Partition function of an Ising antiferromagnet on a 4×4 cylinder

Spins σ = ±1 on sites a to p have H = −ΣJσσ′ over 28 bonds.
J = −1: ab, ae, am, bc, bf, ef, ei, fg, fj, gk, ij, jk, jn, kl, ko, lp, mn, no, op
J = −2: bn, cd, cg, co, dh, dp, gh, hl, im
Bound ln Z at kT = 2.

Bounds are rounded outwards (lower ones down, upper ones up), and the gaps between them come from the printed numbers.

As a trial state, keep only the tree am, bc, bf, bn, cd, cg, co, dh, dp, ei, gk, hl, im, jn, mn. Correlations multiply along it, with t₁ = tanh(1/2) = 0.4621 and t₂ = tanh(1) = 0.7616, so the other bonds' J⟨σσ⟩ are: ab via mn, t₁²t₂; ae via mi, t₁²t₂; ef via imnb, t₁³t₂²; fg via bc, t₁²t₂; fj via bn, t₁²t₂; gh via cd, 2t₂³; ij via mn, t₁²t₂; jk via nbcg, t₁³t₂²; kl via gcdh, t₁t₂⁴; ko via gc, t₁t₂²; lp via hd, t₂³; no via bc, t₁t₂²; op via cd, t₂³. Gibbs–Bogoliubov adds (5t₁²t₂ + 2t₁t₂² + 4t₂³ + 2t₁³t₂² + t₁t₂⁴)/T to 16 ln 2 + 7 ln cosh(1/2) + 8 ln cosh(1), so ln Z ≥ 17.094. Retuning the tree's correlations gives 19.462, with bc moving most, to −0.96.

If a random tree contains each bond with probability ρ, then H is the mean of tree models with couplings J/ρ, and convexity bounds ln Z from above. With the two trees
ab, am, bc, bn, cg, co, dp, ei, fg, gh, ij, jn, kl, ko, lp
ae, bf, cd, co, dh, ef, fj, gh, gk, hl, im, jk, mn, no, op
equally likely, ln Z ≤ 16 ln 2 + (23/2) ln cosh(1) + (7/2) ln cosh(2) ≤ 20.717. Weighting all spanning trees by Π|J| makes ρ = |J| times the effective resistance: it runs from about 0.41 on gk to about 0.73 on im. The unrounded values give 20.596.

Any n sites can hold Σρ ≤ n − 1, and within that limit the best ρ evens out |J|/ρ. Taking the densest part each time, and then contracting it, gives the bonds among c, d, g, h, k, l, o, p, with Σ|J| = 19 for seven tree bonds; then the rest, with Σ|J| = 18 for eight tree bonds. So ln Z ≤ 16 ln 2 + 7 ln cosh(19/14) + 8 ln cosh(9/8) ≤ 20.444, whatever the signs.

Splitting Z by the relative signs of some spins merges them into one, which feels the sum of their fields. Each line bounds one branch's ln Z with its own best ρ, after any constant ΣJσσ′/T among the merged spins.
d = g: field −4c − f − 4h − k − 2p; 15 ln 2 + 2 ln cosh(2) + 4 ln cosh(11/8) + 8 ln cosh(9/8) ≤ 20.279
d = −g: field f + k − 2p; 15 ln 2 + 12 ln cosh(25/24) + 2 ln cosh(1) ≤ 16.856
d = g = l: field −4c − f − 6h − 2k − 3p; 14 ln 2 + ln cosh(3) + ln cosh(2) + 3 ln cosh(3/2) + 8 ln cosh(9/8) ≤ 20.162
d = g = −l: field −4c − f − 2h − p; 14 ln 2 + ln cosh(2) + 9 ln cosh(19/18) + 3 ln cosh(1) ≤ 16.621
d = −g = l: field f − 2h − 3p; 14 ln 2 + ln cosh(3/2) + 12 ln cosh(1) ≤ 15.765
d = −g = −l: field f + 2h + 2k − p; 14 ln 2 + 11 ln cosh(23/22) + 2 ln cosh(1) ≤ 15.729
d = g = l = o: field −6c − f − 6h − 3k − n − 4p; 13 ln 2 + 2 ln cosh(3) + ln cosh(2) + ln cosh(3/2) + 8 ln cosh(9/8) ≤ 20.067
d = g = l = −o: field −2c − f − 6h − k + n − 2p; 13 ln 2 + ln cosh(3) + 9 ln cosh(19/18) + 2 ln cosh(1) ≤ 16.479
d = g = −l = o: field −6c − f − 2h − k − n − 2p; 13 ln 2 + ln cosh(3) + 8 ln cosh(17/16) + 3 ln cosh(1) ≤ 16.479
d = g = −l = −o: field −2c − f − 2h + k + n; 13 ln 2 + 9 ln cosh(19/18) + 2 ln cosh(1) ≤ 14.169
d = −g = l = o: field −2c + f − 2h − k − n − 4p; 13 ln 2 + ln cosh(2) + 9 ln cosh(19/18) + 2 ln cosh(1) ≤ 15.494
d = −g = l = −o: field 2c + f − 2h + k + n − 2p; 13 ln 2 + 9 ln cosh(19/18) + 3 ln cosh(1) ≤ 14.603
d = −g = −l = o: field −2c + f + 2h + k − n − 2p; 13 ln 2 + 9 ln cosh(19/18) + 3 ln cosh(1) ≤ 14.603
d = −g = −l = −o: field 2c + f + 2h + 3k + n; 13 ln 2 + ln cosh(3/2) + 9 ln cosh(10/9) + ln cosh(1) ≤ 14.988
The table sums Z over these branches and those of further splits, giving each its own retuned tree for the lower bound. The spins are picked greedily for the upper bound, in an untimed search. Gaps are relative to ln Z − 16 ln 2, which by enumeration is 8.527.
spins merged | ln Z ≥ | ln Z ≤ | gap | time
dg | 19.475 | 20.312 | 9.8% | 0.2 s
dgl | 19.482 | 20.214 | 8.6% | 0.3 s
dglo | 19.487 | 20.147 | 7.7% | 0.5 s
dgloj | 19.522 | 19.981 | 5.4% | 0.8 s
dglojb | 19.541 | 19.887 | 4.1% | 1 s
dglojbe | 19.594 | 19.712 | 1.4% | 1 s
dglojbem | 19.616 | 19.617 | 0.012% | 0.5 s

Of 16 rings of 4 bonds, none is frustrated. Enumeration gives the levels −37 (×2), −31 (×4), −29 (×22), −27 (×16), … and ln Z = 19.617. Bethe's choice ρ = 1 gives 17.277, which the bounds already show to be too low. At other temperatures, without branching, ln Z is bounded as follows.
T | tree ≥ | exact | reweighted ≤
8 | 11.40 | 11.53 | 11.80
4 | 12.53 | 13.00 | 13.80
1 | 37.70 | 37.70 | 37.82
1/2 | 74.69 | 74.69 | 74.70